Carrying a lower bound's operators from one geometry to the next: 6 electrons in 5 orbitals of dimethoxymethane with its C3–O4 bond stretched to 3.30 Å

Dimethoxymethane (C₃H₈O₂, SMILES COCOC, with its heavy atoms numbered from the left), with its C3–O4 bond stretched from 1.38 to 3.30 Å. Bond lengths in Å: C3–H9 1.11. We keep 6 electrons in 5 atom-centred combinations of RHF/6-31G* orbitals, and freeze the other 36. They are 1 = p(C3→O4), 2 = p(O4→C3), 3 = s(O4), 4 = sp(C3→H9), 5 = s(H9).

Let a_p and b_p remove an up and a down electron from orbital p, and E_pq = a_p†a_q + b_p†b_q. Then H = Σ h_pq E_pq + ½ Σ (pq|rs) (E_pq E_rs − δ_qr E_ps) is defined by these rounded integrals, with h_pq = h_qp and (pq|rs) = (qp|rs) = (rs|pq). Any others are set to zero. That can drop small repulsion integrals, apart from their mean field, which we add to h. With that and the rounding, this H is only a model of the active space. Energies are in millihartree.
h11 = −1795, h22 = −2419, h33 = −3025, h44 = −1975, h55 = −1625, h12 = −8, h13 = −5, h14 = −93, h15 = 40, h23 = −76, h24 = 11, h25 = 2, h34 = 2, h35 = −3, h45 = −428
(11|11) = 574, (11|22) = 197, (11|33) = 185, (11|44) = 572, (11|55) = 348, (22|22) = 713, (22|33) = 701, (22|44) = 170, (22|55) = 143, (33|33) = 863, (33|44) = 159, (33|55) = 135, (44|44) = 821, (44|55) = 495, (55|55) = 807
(12|12) = 3, (14|14) = 61, (15|15) = 6, (23|23) = 117, (45|45) = 14
(11|12) = −12, (11|13) = −3, (11|14) = 16, (11|15) = 12, (11|23) = 19, (11|24) = −3, (11|45) = −8, (22|12) = −7, (22|14) = 10, (22|15) = 5, (22|23) = 14, (22|24) = −2, (33|12) = −10, (33|13) = −4, (33|14) = 9, (33|15) = 4, (33|23) = −10, (33|24) = −2, (44|12) = −19, (44|13) = −4, (44|15) = −2, (44|23) = 15, (44|24) = −3, (44|45) = 12, (55|12) = −6, (55|13) = −2, (55|14) = −11, (55|15) = −25, (55|23) = 10, (55|25) = −4, (55|45) = 24
(12|14) = 2, (12|23) = 3, (13|23) = −4, (14|15) = 2, (14|23) = 2, (14|24) = −4, (15|45) = −4

E₀ is the lowest energy of this finite-basis H for 6 electrons with total spin 0. ⟨H⟩ is linear in the moments γ_pq = ⟨E_pq⟩ and Γ(pq|rs) = ⟨E_pq E_rs⟩ − δ_qr γ_ps, the spin-free one- and two-electron reduced density matrices (RDMs). As H is real, we can take the state to be real, with γ_pq = γ_qp and Γ(pq|rs) = Γ(rs|pq) = Γ(qp|sr). Minimizing ⟨H⟩ over all values of the moments that meet a chosen set of necessary conditions is a semidefinite program, and gives a lower bound (the variational 2-RDM method, or bootstrap).

Our operators are the excitations E_pq, the triplet excitations M_pq = √6 b_p†a_q, the singlet pairs S_pq = b_q a_p + b_p a_q, the triplet pairs T_pq = √6 a_q a_p, the hole pairs S† and T†, and c_p = √2 a_p and c†. The square roots only clear fractions. Averaging a state over all directions of its spin leaves γ and Γ unchanged, so we always do so, for trial states too. Then γ and Γ determine the averages of our operators' products, through ⟨a_p†a_q⟩ = γ_pq/2, ⟨a_p†b_r†b_s a_q⟩ = [2Γ(pq|rs) + Γ(ps|rq)]/6 and ⟨a_p†a_r†a_s a_q⟩ = [Γ(pq|rs) − Γ(ps|rq)]/6, and the same with a and b exchanged.

The N-representability conditions that we impose are:
- Sum rules, two for the number of electrons and one for the total spin: Σ γ_pp = 6, Σ_r Γ(pq|rr) = 5γ_pq and Σ_r Γ(pr|rq) = −γ_pq.
- The square O†O has ⟨O†O⟩ ≥ 0 for every real combination O of the operators in a chosen basis, so that their moment matrix ⟨A†B⟩ is positive semidefinite. It has a block for each type of operator, and the constant 1 counts as type E. Complete blocks give the P (S, T), Q (S†, T†) and G (E, M) conditions.

For a cubic operator O, the three-body terms cancel in the anticommutator {O†, O} = O†O + OO†, which we take as its square. So ⟨{O†, O}⟩ ≥ 0 is one more condition on the same moments (Erdahl). Cubic operators in the basis get blocks of their own, with entries ⟨{A†, B}⟩. The blocks Ec and Ma hold the products E_pq c_r (spin 1/2) and M_pq a_r (spin 3/2), and if complete they give the T2 condition. Sc and Ta hold S_pq c_r (spin 1/2) and T_pq a_r (spin 3/2), and give T1. Not all are independent, as S_pq c_r + S_qr c_p + S_rp c_q = 0.

This H is small enough to diagonalize, so we do that first. To make a trial state, we take the main kets of the exact lowest state, and optimize and round their amplitudes. This trial state, which we don't normalize, gives an upper bound. In its kets, pq creates the singlet pair a_p†b_q† + a_q†b_p†, and pp creates a_p†b_p†.
ψ = 500|12 33 45⟩ + 442|12 33 44⟩ + 366|12 33 55⟩ + 209|22 33 44⟩ + 192|22 33 45⟩ + 120|22 33 55⟩ − 89|25 33 44⟩ + 85|11 33 45⟩ + 75|11 33 44⟩ + 67|11 33 55⟩ + 67|24 33 55⟩ + 28|14 25 33⟩ − 18|13 22 45⟩ − 16|13 22 55⟩ − 14|11 22 33⟩ − 14|13 22 44⟩ − 11|15 33 44⟩ + 9|15 22 33⟩ − 8|11 22 45⟩ + 8|11 24 33⟩ + 8|14 33 55⟩ − 7|11 22 44⟩ − 7|11 23 45⟩ − 6|11 22 55⟩ − 6|11 23 44⟩ − 6|11 25 33⟩ − 5|11 23 55⟩ + 5|22 35 44⟩ − 4|22 34 55⟩ + 2|13 24 55⟩ − 2|13 25 44⟩
Its energy is U ≈ −9591.437, and its correlation energy, counted from the determinant of its most occupied natural orbitals, is 141. The orbitals hold 0.93, 1.06, 2.00, 1.09 and 0.92 electrons. By the gap we mean U minus the lower bound, and by a gain or loss a rise or fall of the lower bound. We also use E₀ to judge our progress and decide when to stop.

We start with every linear and quadratic operator in the basis. The bound is then −9593.468.

At each step we look for single operators or small groups that would rule out the current minimizer, and shortlist them, mainly by cheap estimates that use ψ. We try each candidate by solving again, and keep the one that raises the bound most per operator. Those that we show or work through are picked afterwards: the winner, and a sample that favours large gains and violations. Choices are made before rounding, and ties or very near ties are broken arbitrarily. Gains, losses and computed bounds follow from the rounded gaps, so a very small gain or loss shows as zero. Moments, matrix entries, weights and other diagnostics are each rounded from unrounded values, so they can disagree in the last digits, or show as zero when small. Numbers are computed in floating point unless they are called proved. Proved bounds are rounded outwards, and the windows between them come from the printed numbers, as do percentages. By the minimizer we mean the optimal moments, taken near their analytic centre if they aren't unique.

The dual solution is a certificate: it writes ⟨H⟩ as the bound plus nonnegative terms, such as weighted squares. A term's slack is its value in ψ, so the slacks add up to the gap and show where the bound, or ψ, falls short. In a tight certificate, an operator's square can therefore have a large weight only if the operator nearly annihilates ψ. A certificate's split into squares isn't unique, so squares that we quote in different places can come from different splits. If a square averages to −v at the minimizer, forcing it up to zero should raise the bound by about kv²/2, where k is its stiffness. A new operator often gains more than that, since it allows other squares too. One extra solve gives the stiffness of every square: 1/k = gᵀ(∇²Φ)⁻¹g, where g is the gradient of that average with respect to the independent moments, and Φ = −μ Σ log det is the interior-point solver's barrier, summed over the blocks and scalar inequalities, at the central path's point with μ = gap/200.

Step 1. The gap is 2.031. We try 22 candidates, and show 9.
Terms with most slack, taking at most one from each block: the square of E44 + 0.88 E55 − 0.66 E41 − 1.8 + … with weight 43 has 0.5; the square of M44 + 0.63 M54 − 0.56 M45 + 0.21 M32 + … with weight 58 has 0.38.
The off-diagonal moments that lower the minimizer's energy most, relative to ψ, are Γ(14|41) = −0.568 (−0.542 in ψ; coefficient 61 in ⟨H⟩, counting every term with this moment), Γ(12|44) = 0.594 (0.583 in ψ; coefficient −38 in ⟨H⟩), Γ(14|14) = −0.007 (−0.002 in ψ; coefficient 61 in ⟨H⟩) and Γ(14|24) = 0.035 (0.008 in ψ; coefficient −8 in ⟨H⟩).
add | lowest eigenvector of the enlarged matrix | eigenvalue −v | eigenvector's square in ψ | k | kv²/2 | gain
M11a2, M42a4 | M11a2 + 0.09 M42a4 | −0.0086 | 0.0070 | 6600 | 0.24 | 0.259
M11a2, M42a4, M54a5 | M11a2 + 0.2 M54a5 + 0.1 M42a4 | −0.010 | 0.0059 | 6800 | 0.34 | 0.379
M24a5, M41a5 | M24a5 + 0.08 M41a5 | −0.0086 | 0.0064 | 5800 | 0.21 | 0.277
M24a5, M51a4 | M24a5 − 0.08 M51a4 | −0.0083 | 0.0071 | 4300 | 0.15 | 0.219
M42a4, M52a5 | 0.7 M42a4 + 0.7 M52a5 | −0.0056 | 0.0014 | 46000 | 0.72 | 0.722
S14c5, S15c4 | 0.8 S14c5 − 0.6 S15c4 | −0.017 | 0.0039 | 5600 | 0.81 | 0.761
S14c5, S15c4, S44c2 | 0.8 S14c5 − 0.6 S15c4 + 0.04 S44c2 | −0.018 | 0.0035 | 5400 | 0.87 | 0.863
S14c5, S45c1 | 0.9 S14c5 + 0.4 S45c1 | −0.0072 | 0.0019 | 30000 | 0.78 | 0.761
S15c4, S45c1 | 0.9 S15c4 + 0.5 S45c1 | −0.0065 | 0.0015 | 38000 | 0.80 | 0.761
We keep S14c5 and S15c4. To see why S14c5 and S15c4 go together, note that (S14c5)†|12 33 45⟩ = (S15c4)†|12 33 45⟩ and (S14c5)†|14 25 33⟩ = −2 (S15c4)†|12 33 45⟩. In ψ, |12 33 45⟩ and |14 25 33⟩ have amplitudes 500 and 28, so they cancel in the adjoint of S14c5 − 0.89 S15c4. Its square averages to 0.0045 in ψ, against 0.49 for S14c5 alone. The new certificate has S15c4 in the square of S14c5 − 0.82 S15c4, with weight 47.

In tables, O combines the new operators, and perhaps some already in the basis, so that its square has a negative average at the minimizer.

Steps 2 and 3, showing only what we keep:
step | gap | add | O | ⟨{O†, O}⟩ | in ψ | gain
2 | 1.270 | S15c2 | S14c5 − 0.8 S15c4 + 0.1 S15c2 | −0.0071 | 0.0063 | 0.223
3 | 1.047 | S44c2 | S14c5 − 0.8 S15c4 + 0.04 S15c2 + 0.04 S44c2 | −0.0016 | 0.0013 | 0.088

With 4 operators added, the gap is 0.959. We stop here, because the gap is small enough. Complete blocks would leave 0.034. We try removing each cubic operator in turn, but drop none.

The sum-of-squares certificate for the conditions that we chose, rounded to rational numbers and verified in exact arithmetic, proves E₀ ≥ −9592.396. These are some of its main squares:
weight | operator | slack
379 | E55 + 0.35 E45 − 0.31 E54 − 1.08 + … | 0.12
304 | E44 − 0.47 E45 + 0.37 E54 − 1.13 + … | 0.12
70 | S45† + 0.73 S44† + 0.5 S55† + 0.1 S11† + … | 0.13
57 | S14c5 − 0.8 S15c4 + 0.04 S15c2 + 0.03 S44c2 | 0.07
The operator E55 − 0.9 E54 takes an electron from the antibonding combination of s(H9) and sp(C3→H9), φ5 − 0.9φ4 (where φ_p is orbital p), which holds only 0.03 electrons. So its square averages to only 0.061 in ψ, against 1.3 for E55 alone.
The operator E44 − 1.1 E45 takes an electron from the antibonding combination of sp(C3→H9) and s(H9), φ4 − 1.1φ5, which holds only 0.03 electrons. So its square averages to only 0.078 in ψ, against 1.6 for E44 alone.
The operator S45† + 0.9 S55† puts an electron into the bonding combination of sp(C3→H9) and s(H9), φ4 + 0.9φ5, which already holds 1.98 electrons. So its square averages to only 0.037 in ψ, against 1.2 for S45† alone.

With the trial state, we have proved −9592.396 ≤ E₀ ≤ −9591.436, a window of 0.960, or 0.68% of ψ's correlation energy. Our earlier diagonalization gave E₀ ≈ −9591.470, so the lower bound is off by 0.926 and the upper by 0.034.

The next geometry: 6 electrons in 5 orbitals of dimethoxymethane with its C3–O4 bond stretched to 2.70 Å. The orbitals are now 1 = p(C3→O4), 2 = p(O4→C3), 3 = sp(O4), 4 = sp(C3→H9), 5 = s(H9). We number each geometry's orbitals to match the last as well as we can, by their names, integrals and mean-field density, and carry each operator over by those numbers. H now has these integrals:
h11 = −1958, h22 = −2555, h33 = −3104, h44 = −2083, h55 = −1698, h12 = −27, h13 = −21, h14 = −111, h15 = 26, h23 = −138, h24 = 12, h25 = −2, h34 = 5, h35 = −5, h45 = −430
(11|11) = 595, (11|22) = 251, (11|33) = 227, (11|44) = 579, (11|55) = 350, (22|22) = 733, (22|33) = 703, (22|44) = 209, (22|55) = 168, (33|33) = 870, (33|44) = 189, (33|55) = 155, (44|44) = 821, (44|55) = 496, (55|55) = 807
(12|12) = 6, (14|14) = 61, (15|15) = 6, (23|23) = 112, (45|45) = 14
(11|12) = −9, (11|13) = −6, (11|14) = 20, (11|15) = 13, (11|23) = 28, (11|24) = −3, (11|45) = −9, (22|12) = −9, (22|14) = 16, (22|15) = 7, (22|23) = 30, (22|24) = −4, (33|12) = −14, (33|13) = −2, (33|14) = 12, (33|15) = 6, (33|23) = −15, (33|24) = −4, (44|12) = −19, (44|13) = −8, (44|15) = −2, (44|23) = 21, (44|24) = −3, (44|45) = 13, (55|12) = −6, (55|13) = −4, (55|14) = −8, (55|15) = −26, (55|23) = 13, (55|25) = −4, (55|35) = −2, (55|45) = 25
(12|14) = 3, (12|23) = 6, (13|23) = −6, (14|23) = 3, (14|24) = −5, (14|34) = −2, (15|45) = −4

As before, we first diagonalize H and make a trial state:
ψ = 500|12 33 45⟩ + 444|12 33 44⟩ + 368|12 33 55⟩ + 287|22 33 44⟩ + 272|22 33 45⟩ + 175|22 33 55⟩ + 114|11 33 45⟩ + 99|11 33 44⟩ + 91|11 33 55⟩ − 80|25 33 44⟩ + 58|24 33 55⟩ − 33|13 22 45⟩ − 29|13 22 55⟩ − 26|13 22 44⟩ + 25|14 25 33⟩ − 17|11 22 33⟩ − 14|15 33 44⟩ − 13|11 23 45⟩ − 12|11 22 45⟩ − 12|11 23 44⟩ − 12|11 25 33⟩ − 10|11 22 44⟩ − 10|11 22 55⟩ − 10|11 23 55⟩ + 10|22 35 44⟩ + 9|14 33 55⟩ + 8|15 22 33⟩ − 8|22 34 55⟩ + 6|12 35 44⟩ − 5|12 34 55⟩ + 3|15 23 44⟩ − 2|14 23 55⟩
Its energy is U ≈ −9935.478, and its correlation energy, counted from the determinant of its most occupied natural orbitals, is 107. The orbitals hold 0.88, 1.12, 1.99, 1.10 and 0.91 electrons.

With the same 4 cubic operators, the bound is −9936.607 and the gap is 1.129. This is what removing some of them would lose, for the last H and for this one:
operator | loss before | loss now
S14c5 | 1.072 | 0.872
S15c2 | 0.209 | 0.162
S15c4 | 1.072 | 0.872
S44c2 | 0.088 | 0.110

Step 1. The gap is 1.129. We try 43 candidates, and show 11.
Slack in each block or other part of the certificate, leaving out any that rounds to zero: E 0.45, M 0.12, S 0.08, S† 0.21, T† 0.15, Sc 0.12.
Terms with most slack: the square of E55 + 0.53 E44 − 0.28 E11 − 1.43 + … with weight 298 has 0.21; the square of T12† − 0.14 T23† − 0.13 T24† − 0.07 T35† + … with weight 64 has 0.14; the square of S45† + 0.74 S44† + 0.5 S55† + 0.14 S11† + … with weight 72 has 0.14.
(a) The minimizer has Γ(14|25) = 0.021 (0.007 in ψ; coefficient 0 in ⟨H⟩) and Γ(14|41) = −0.517 (−0.508 in ψ; coefficient 61 in ⟨H⟩). For A = S14c5, B = S15c4, C = S11c2 and D = S15c2,
⟨{A†, A}⟩ = 4 − 2γ11 − 2γ44 − 2γ55 + 2Γ(11|44) + Γ(11|55) + 2Γ(14|41) + Γ(44|55) = 0.4884
⟨{A†, B}⟩ = −2 + γ11 + γ44 + γ55 − Γ(11|44) − Γ(11|55) − Γ(14|41) − Γ(15|51) + Γ(45|54) = 0.5746, ⟨{B†, B}⟩ = 4 − 2γ11 − 2γ44 − 2γ55 + Γ(11|44) + 2Γ(11|55) + 2Γ(15|51) + Γ(44|55) = 0.6815
⟨{A†, C}⟩ = 2Γ(14|25) = 0.0429, ⟨{B†, C}⟩ = 2Γ(15|24) = 0.0431, ⟨{C†, C}⟩ = 8 − 8γ11 − 4γ22 + 4Γ(11|11) + 4Γ(11|22) = 0.044
⟨{A†, D}⟩ = γ24 − Γ(11|24) − Γ(12|41) + Γ(25|54) = −0.061, ⟨{B†, D}⟩ = −2γ24 + Γ(11|24) + Γ(24|55) = −0.021, ⟨{C†, D}⟩ = −4γ15 + 4Γ(11|15) + 2Γ(15|22) = 0.141, ⟨{D†, D}⟩ = 4 − 2γ11 − 2γ22 − 2γ55 + Γ(11|22) + 2Γ(11|55) + 2Γ(15|51) + Γ(22|55) = 0.94
So O = A − 0.8B − 0.6C + 0.1D has ⟨{O†, O}⟩ = −0.0054, against 0.010 in ψ.
Adding S11c2 would give the enlarged matrix the lowest eigenvalue −0.0041, whose eigenvector's square has stiffness 7900, which suggests a gain of 0.066. It gains 0.141.
(b) The minimizer has Γ(15|44) = −0.116 (−0.109 in ψ; coefficient −4 in ⟨H⟩) and Γ(15|54) = −0.104 (−0.098 in ψ; coefficient −8 in ⟨H⟩). For A = S44c5, B = S15c4 and C = S44c1,
⟨{A†, A}⟩ = 8 − 8γ44 − 4γ55 + 4Γ(44|44) + 4Γ(44|55) = 0.0292
⟨{A†, B}⟩ = 2γ14 − 2Γ(14|44) − 2Γ(14|55) − 2Γ(15|54) = 0.0852, ⟨{B†, B}⟩ = 4 − 2γ11 − 2γ44 − 2γ55 + Γ(11|44) + 2Γ(11|55) + 2Γ(15|51) + Γ(44|55) = 0.68
⟨{A†, C}⟩ = −4γ15 + 4Γ(15|44) = −0.1754, ⟨{B†, C}⟩ = 2γ45 − 2Γ(11|45) − 2Γ(14|51) − 2Γ(44|45) = −0.009, ⟨{C†, C}⟩ = 8 − 4γ11 − 8γ44 + 4Γ(11|44) + 4Γ(44|44) = 1.52
So O = A − 0.12B + 0.11C has ⟨{O†, O}⟩ = −0.0014, against 0.0019 in ψ.
Adding S44c1 and S44c5 would give eigenvalue −0.0061 and stiffness 3900, so we expect 0.073. They gain 0.100, and separately they gain 0.017 and 0.074.
Gains from other candidates: S12c4 → 0.047; S12c5 → 0.021; S14c2 → 0.040; S14c2, S44c1 and S44c5 → 0.205; S24c1 → 0.053; S24c5 → 0.043; S25c4 → 0.055; S45c2 → 0.052; S55c4 → 0.033.
We keep S11c2, which takes three electrons from p(C3→O4) and p(O4→C3).

With 1 operator added, the gap is 0.988. We stop here, because the gap is small enough. Complete blocks would leave 0.043. We try removing each cubic operator in turn, but drop none.

The sum-of-squares certificate for the conditions that we chose, rounded to rational numbers and verified in exact arithmetic, proves E₀ ≥ −9936.466. These are some of its main squares:
weight | operator | slack
375 | E55 + 0.36 E45 − 0.32 E54 − 1.1 + … | 0.15
295 | E44 − 0.47 E45 + 0.36 E54 − 1.17 + … | 0.10
79 | S45† + 0.71 S44† + 0.52 S55† + 0.09 S11† + … | 0.09
57 | S14c5 − 0.79 S15c4 − 0.19 S11c2 + 0.07 S15c2 + … | 0.13
Note that (S14c5)†|12 33 45⟩ = (S15c4)†|12 33 45⟩ and (S14c5)†|14 25 33⟩ = −2 (S15c4)†|12 33 45⟩. In ψ, |12 33 45⟩ and |14 25 33⟩ have amplitudes 500 and 25, so they cancel in the adjoint of S14c5 − 0.9 S15c4. Its square averages to 0.0048 in ψ, against 0.51 for S14c5 alone.

With the trial state, we have proved −9936.466 ≤ E₀ ≤ −9935.477, a window of 0.989, or 0.92% of ψ's correlation energy. Our earlier diagonalization gave E₀ ≈ −9935.520, so the lower bound is off by 0.946 and the upper by 0.043.

The next geometry: 6 electrons in 5 orbitals of dimethoxymethane with its C3–O4 bond stretched to 1.60 Å. The orbitals are now 1 = sp(C3→O4), 2 = sp(O4→C3), 3 = sp(O4), 4 = sp(C3→H9), 5 = s(H9). H now has these integrals:
h11 = −2553, h22 = −3253, h33 = −3264, h44 = −2441, h55 = −1906, h12 = −327, h13 = −92, h14 = −175, h15 = −41, h23 = −305, h24 = −3, h25 = −19, h34 = 39, h35 = −14, h45 = −411
(11|11) = 737, (11|22) = 470, (11|33) = 353, (11|44) = 626, (11|55) = 363, (22|22) = 960, (22|33) = 722, (22|44) = 348, (22|55) = 247, (33|33) = 893, (33|44) = 275, (33|55) = 207, (44|44) = 820, (44|55) = 495, (55|55) = 801
(12|12) = 15, (13|13) = 6, (14|14) = 61, (15|15) = 6, (23|23) = 74, (24|24) = 2, (45|45) = 15
(11|12) = 21, (11|13) = −31, (11|14) = 31, (11|15) = 16, (11|23) = 42, (11|34) = −2, (11|35) = −3, (11|45) = −16, (22|12) = 3, (22|13) = 5, (22|14) = 30, (22|15) = 13, (22|23) = 72, (22|24) = −17, (22|25) = −2, (22|34) = −2, (22|45) = −6, (33|12) = −20, (33|13) = 25, (33|14) = 15, (33|15) = 11, (33|24) = −15, (33|25) = −3, (33|34) = 4, (33|35) = 2, (33|45) = −6, (44|12) = −5, (44|13) = −30, (44|14) = 19, (44|23) = 27, (44|24) = 6, (44|34) = 2, (44|35) = −4, (44|45) = 12, (55|12) = −2, (55|13) = −14, (55|14) = 11, (55|15) = −24, (55|23) = 13, (55|24) = 4, (55|35) = −7, (55|45) = 27
(12|13) = −2, (12|14) = 7, (12|23) = 8, (12|34) = −2, (13|14) = −3, (13|23) = −10, (14|15) = −3, (14|24) = −5, (14|34) = −6, (14|45) = 3, (15|23) = 2, (15|45) = −3, (23|34) = −3

As before, we first diagonalize H and make a trial state:
ψ = 500|22 33 45⟩ + 486|22 33 44⟩ + 481|12 33 45⟩ + 428|12 33 44⟩ + 362|12 33 55⟩ + 353|22 33 55⟩ + 257|11 33 45⟩ + 217|11 33 44⟩ + 212|11 33 55⟩ − 42|25 33 44⟩ + 40|22 35 44⟩ − 32|22 34 55⟩ + 28|12 35 44⟩ − 24|12 34 55⟩ + 24|24 33 55⟩ − 20|11 22 45⟩ − 20|13 22 55⟩ − 19|11 22 33⟩ − 19|11 23 44⟩ − 19|11 25 33⟩ − 19|15 33 44⟩ − 18|11 22 55⟩ − 16|11 22 44⟩ − 16|11 23 45⟩ − 16|13 22 45⟩ + 15|14 25 33⟩ + 11|11 35 44⟩ + 11|14 33 55⟩ − 10|11 24 33⟩ − 10|11 34 55⟩ − 8|11 23 55⟩ + 8|15 22 33⟩ − 5|33 44 55⟩ − 4|13 22 44⟩ − 3|14 23 55⟩ + 3|15 22 44⟩ + 3|15 23 44⟩ + 2|11 24 55⟩ − 2|11 25 44⟩ − 2|14 22 35⟩ − 2|14 22 55⟩
Its energy is U ≈ −11498.562, and its correlation energy, counted from the determinant of its most occupied natural orbitals, is 42. The orbitals hold 0.76, 1.24, 1.99, 1.09 and 0.92 electrons.

With the same 5 cubic operators, the bound is −11499.557 and the gap is 0.995. This is what removing some of them would lose, for the last H and for this one:
operator | loss before | loss now
S11c2 | 0.141 | 0.007
S14c5 | 1.013 | 0.008
S15c2 | 0.303 | 0.008
S15c4 | 1.013 | 0.008
S44c2 | 0.094 | 0.002

Step 1. The gap is 0.995. We try 49 candidates, and show 10.
Terms with most slack: the square of E55 + 0.98 E44 − 0.28 E41 − 1.98 + … with weight 260 has 0.31; the square of M44 + 0.5 M55 + 0.49 M54 + 0.31 M12 + … with weight 58 has 0.13.
Off the diagonal, the energy is lowered most by Γ(14|41) = −0.426 (−0.415 in ψ; coefficient 61 in ⟨H⟩), Γ(14|14) = −0.012 (−0.007 in ψ; coefficient 61 in ⟨H⟩), Γ(14|22) = 0.034 (0.038 in ψ; coefficient 60 in ⟨H⟩) and Γ(14|33) = 0.071 (0.079 in ψ; coefficient 30 in ⟨H⟩).
add | eigenvector | −v | in ψ | k | kv²/2 | gain
S12c3 | 0.7 S14c5 − 0.6 S15c4 − 0.3 S11c2 − 0.01 S12c3 + … | −0.00019 | 0.0043 | 170000 | 0.003 | 0.004
S13c5 | 0.7 S14c5 − 0.6 S15c4 − 0.2 S11c2 + 0.05 S13c5 + … | −0.0018 | 0.0029 | 96000 | 0.16 | 0.082
S14c2 | 0.7 S14c5 − 0.6 S15c4 − 0.2 S11c2 + 0.023 S14c2 + … | −0.00023 | 0.0041 | 140000 | 0.004 | 0.005
S14c3 | 0.7 S14c5 − 0.6 S15c4 − 0.2 S11c2 − 0.06 S14c3 + … | −0.0024 | 0.0022 | 120000 | 0.35 | 0.143
S23c5 | 0.7 S14c5 − 0.6 S15c4 − 0.2 S11c2 + 0.04 S23c5 + … | −0.0017 | 0.0030 | 100000 | 0.14 | 0.072
S24c1 | 0.8 S14c5 − 0.6 S15c4 − 0.2 S11c2 + 0.024 S24c1 + … | −0.00031 | 0.0040 | 130000 | 0.006 | 0.007
S24c3 | 0.8 S14c5 − 0.6 S15c4 − 0.2 S11c2 − 0.04 S24c3 + … | −0.0022 | 0.0024 | 120000 | 0.29 | 0.125
S24c5, S45c2 | 0.7 S14c5 − 0.5 S15c4 − 0.3 S24c5 − 0.2 S45c2 + … | −0.0041 | 0.0018 | 47000 | 0.40 | 0.271
S25c4 | 0.8 S14c5 − 0.5 S15c4 − 0.3 S11c2 + 0.1 S25c4 + … | −0.0033 | 0.0035 | 51000 | 0.28 | 0.156
S44c1 | 0.8 S14c5 − 0.5 S15c4 − 0.3 S11c2 − 0.07 S44c1 + … | −0.0025 | 0.0044 | 55000 | 0.17 | 0.092
We keep S25c4, which takes three electrons from sp(O4→C3), sp(C3→H9) and s(H9). The new certificate has S25c4 in the square of S14c5 − 0.64 S15c4 − 0.4 S11c2 + 0.17 S44c2 + 0.14 S25c4 + …, with weight 49, and its cross terms with S25c4 supply −4.6 of the coefficient −12 of Γ(22|45) in ⟨H⟩.

Step 2. The gap is 0.839. We try 46 candidates, and show 6.
add | eigenvector | −v | in ψ | k | kv²/2 | gain
S11c3 | 0.8 S14c5 − 0.5 S15c4 − 0.4 S11c2 − 0.022 S11c3 + … | −0.00027 | 0.0029 | 630000 | 0.023 | 0.020
S13c4, S34c5, S55c4 | 0.6 S14c5 + 0.6 S55c4 − 0.4 S15c4 − 0.2 S11c2 + … | −0.0022 | 0.0013 | 24000 | 0.058 | 0.143
S14c3 | 0.8 S14c5 − 0.5 S15c4 − 0.3 S11c2 − 0.06 S14c3 + … | −0.0025 | 0.00094 | 170000 | 0.53 | 0.242
S15c3 | 0.8 S14c5 − 0.5 S15c4 − 0.2 S11c2 − 0.06 S15c3 + … | −0.0022 | 0.0010 | 190000 | 0.46 | 0.216
S24c3 | 0.8 S14c5 − 0.5 S15c4 − 0.3 S11c2 − 0.04 S24c3 + … | −0.0022 | 0.0012 | 200000 | 0.48 | 0.207
S34c1 | 0.8 S14c5 − 0.5 S15c4 − 0.3 S11c2 + 0.021 S34c1 + … | −0.00031 | 0.0028 | 630000 | 0.030 | 0.023
We keep S14c3, which takes three electrons from sp(C3→O4), sp(O4) and sp(C3→H9).

Step 3. The gap is 0.597. We try 46 candidates, and show 9.
Terms with most slack: the square of E55 + 0.5 E44 + 0.23 E45 − 1.29 + … with weight 296 has 0.15; the square of S14c5 − 0.7 S15c4 − 0.35 S11c2 + 0.14 S44c2 + … with weight 72 has 0.10; the square of T12† + 0.33 T45† + 0.12 T13† + 0.11 T23† + … with weight 170 has 0.05.
Off the diagonal, the energy is lowered most by Γ(14|14) = −0.011 (−0.007 in ψ; coefficient 61 in ⟨H⟩), γ13 = 0.0056 (0.0044 in ψ; coefficient −184 in ⟨H⟩), Γ(14|22) = 0.0350 (0.0383 in ψ; coefficient 60 in ⟨H⟩) and Γ(14|41) = −0.4171 (−0.4152 in ψ; coefficient 61 in ⟨H⟩).
add | eigenvector | −v | in ψ | k | kv²/2 | gain
S11c3 | 0.8 S14c5 − 0.5 S15c4 − 0.3 S11c2 − 0.015 S11c3 + … | −0.00012 | 0.00086 | 1800000 | 0.013 | 0.012
S12c4 | 0.8 S14c5 − 0.6 S15c4 − 0.2 S11c2 − 0.006 S12c4 + … | −0.000056 | 0.00070 | 1200000 | 0.002 | 0.004
S24c1 | 0.8 S14c5 − 0.6 S15c4 − 0.2 S11c2 + 0.011 S24c1 + … | −0.000056 | 0.00070 | 1100000 | 0.002 | 0.004
S25c1 | 0.8 S14c5 − 0.5 S15c4 − 0.3 S11c2 + 0.1 S25c1 + … | −0.000084 | 0.0010 | 540000 | 0.002 | 0.005
S33c1 | 0.7 S14c5 − 0.5 S15c4 − 0.4 S11c2 − 0.015 S33c1 + … | −0.00043 | 0.0010 | 410000 | 0.038 | 0.041
S35c1 | 0.8 S14c5 − 0.6 S15c4 − 0.3 S11c2 − 0.014 S35c1 + … | −0.00010 | 0.00072 | 1200000 | 0.006 | 0.009
S44c5, S55c4 | 0.6 S14c5 + 0.5 S55c4 + 0.4 S44c5 − 0.4 S15c4 + … | −0.0014 | 0.00066 | 12000 | 0.012 | 0.012
S45c3 | 0.8 S14c5 − 0.5 S15c4 − 0.3 S11c2 + 0.007 S45c3 + … | −0.00010 | 0.00085 | 990000 | 0.005 | 0.009
S55c3, S55c4 | 0.8 S55c4 + 0.6 S14c5 − 0.3 S15c4 − 0.1 S11c2 + … | −0.0017 | 0.00057 | 22000 | 0.032 | 0.052
We keep S33c1, which takes three electrons from sp(C3→O4) and sp(O4).

Step 4. The gap is 0.556. We try 46 candidates, and show 9.
Slack by part: E 0.26, M 0.05, S 0.05, S† 0.06, T† 0.05, Sc 0.09.
add | eigenvector | −v | in ψ | k | kv²/2 | gain
S12c3 | 0.7 S14c5 − 0.5 S11c2 − 0.5 S15c4 − 0.017 S12c3 + … | −0.00042 | 0.00073 | 370000 | 0.033 | 0.039
S12c3, S22c1 | 0.6 S14c5 − 0.6 S11c2 − 0.4 S15c4 − 0.3 S22c1 + … | −0.00089 | 0.00075 | 130000 | 0.051 | 0.077
S12c5 | 0.7 S14c5 − 0.5 S15c4 − 0.4 S11c2 − 0.1 S12c5 + … | −0.000089 | 0.00085 | 450000 | 0.002 | 0.005
S13c2 | 0.7 S14c5 − 0.6 S11c2 − 0.5 S15c4 + 0.04 S13c2 + … | −0.00050 | 0.00074 | 270000 | 0.034 | 0.044
S22c1, S23c1 | 0.6 S14c5 − 0.6 S11c2 − 0.4 S15c4 − 0.3 S22c1 + … | −0.00086 | 0.00075 | 130000 | 0.048 | 0.076
S22c3 | 0.7 S14c5 − 0.6 S11c2 − 0.5 S15c4 − 0.018 S22c3 + … | −0.00049 | 0.00074 | 290000 | 0.035 | 0.044
S23c1 | 0.7 S14c5 − 0.5 S11c2 − 0.5 S15c4 + 0.03 S23c1 + … | −0.00035 | 0.00073 | 500000 | 0.031 | 0.033
S34c2 | 0.8 S14c5 − 0.5 S15c4 − 0.3 S11c2 − 0.008 S34c2 + … | −0.000066 | 0.00063 | 1700000 | 0.004 | 0.006
S55c2 | 0.7 S14c5 − 0.5 S15c4 − 0.4 S11c2 + 0.07 S55c2 + … | −0.00013 | 0.0011 | 330000 | 0.003 | 0.007
We keep S13c2, which takes three electrons from sp(C3→O4), sp(O4→C3) and sp(O4).

Step 5. The gap is 0.512. We try 45 candidates, and show 8.
add | eigenvector | −v | in ψ | k | kv²/2 | gain
S11c4, S22c1 | 0.9 S11c2 + 0.4 S22c1 − 0.2 S14c5 + 0.1 S15c4 + … | −0.0016 | 0.00043 | 32000 | 0.041 | 0.068
S22c5, S44c3, S55c4 | 0.8 S55c4 + 0.5 S14c5 − 0.3 S15c4 + 0.09 S25c4 + … | −0.0021 | 0.00024 | 22000 | 0.049 | 0.101
S33c2 | 0.7 S14c5 − 0.5 S11c2 − 0.5 S15c4 + 0.025 S33c2 + … | −0.00017 | 0.00048 | 1500000 | 0.022 | 0.018
S33c4 | 0.7 S14c5 − 0.5 S15c4 − 0.4 S11c2 + 0.004 S33c4 + … | −0.000069 | 0.00046 | 2200000 | 0.005 | 0.008
S34c1 | 0.7 S14c5 − 0.5 S15c4 − 0.4 S11c2 − 0.011 S34c1 + … | −0.000068 | 0.00046 | 1400000 | 0.003 | 0.006
S34c2 | 0.7 S14c5 − 0.5 S15c4 − 0.4 S11c2 − 0.009 S34c2 + … | −0.000070 | 0.00044 | 1700000 | 0.004 | 0.007
S35c4 | 0.7 S14c5 − 0.5 S15c4 − 0.4 S11c2 − 0.014 S35c4 + … | −0.00012 | 0.00056 | 1000000 | 0.007 | 0.011
S44c3, S55c4 | 0.7 S55c4 + 0.6 S14c5 − 0.3 S15c4 − 0.1 S11c2 + … | −0.0017 | 0.00034 | 21000 | 0.030 | 0.059
We keep S11c4 and S22c1. Note that (S11c2)†|25 33 44⟩ = (S11c4)†|22 33 45⟩. These kets have amplitudes −42 and 500 in ψ, so they cancel in the adjoint of S11c2 + 0.084 S11c4. Its square averages to 0.0089 in ψ, against 0.017 for S11c2 alone. The new certificate has S11c4 in the square of S11c2 + 0.37 S22c1 − 0.27 S14c5 + 0.16 S15c4 + 0.11 S11c4 + …, with weight 39, and its cross terms with S11c4 supply 10 of the coefficient 32 of Γ(11|15) in ⟨H⟩.

With 6 operators added, the gap is 0.444. We stop here, because the gap is small enough. Complete blocks would leave 0.020. We try removing each cubic operator in turn, but drop none.

The sum-of-squares certificate for the conditions that we chose, rounded to rational numbers and verified in exact arithmetic, proves E₀ ≥ −11499.006. These are some of its main squares:
weight | operator | slack
309 | E55 + 0.46 E45 − 0.39 E54 − 0.92 + … | 0.095
216 | E44 − 0.45 E45 + 0.36 E54 − 1.27 + … | 0.050
137 | E11 + 0.93 E21 − 0.67 E22 − 0.42 E12 + … | 0.060
74 | S14c5 − 0.72 S15c4 − 0.58 S11c2 − 0.24 S22c1 + … | 0.045
Note that (S14c5)†|22 33 45⟩ = (S15c4)†|22 33 45⟩. So this ket of ψ is annihilated by the adjoint of S14c5 − S15c4. Its square averages to 0.012 in ψ, against 0.55 for S14c5 alone.

With the trial state, we have proved −11499.006 ≤ E₀ ≤ −11498.561, a window of 0.445, or 1.1% of ψ's correlation energy. Our earlier diagonalization gave E₀ ≈ −11498.582, so the lower bound is off by 0.424 and the upper by 0.021.

Here is a summary, with the gap that each H has if we give it the final basis, or complete blocks:
C3–O4 in Å | gap at first | added | dropped | kept | gap then | with the final basis | with complete blocks
3.3 | 2.031 | 4 | 0 | 4 | 0.959 | 0.872 | 0.034
2.7 | 1.129 | 1 | 0 | 5 | 0.988 | 0.927 | 0.043
1.6 | 0.995 | 6 | 0 | 11 | 0.444 | 0.444 | 0.020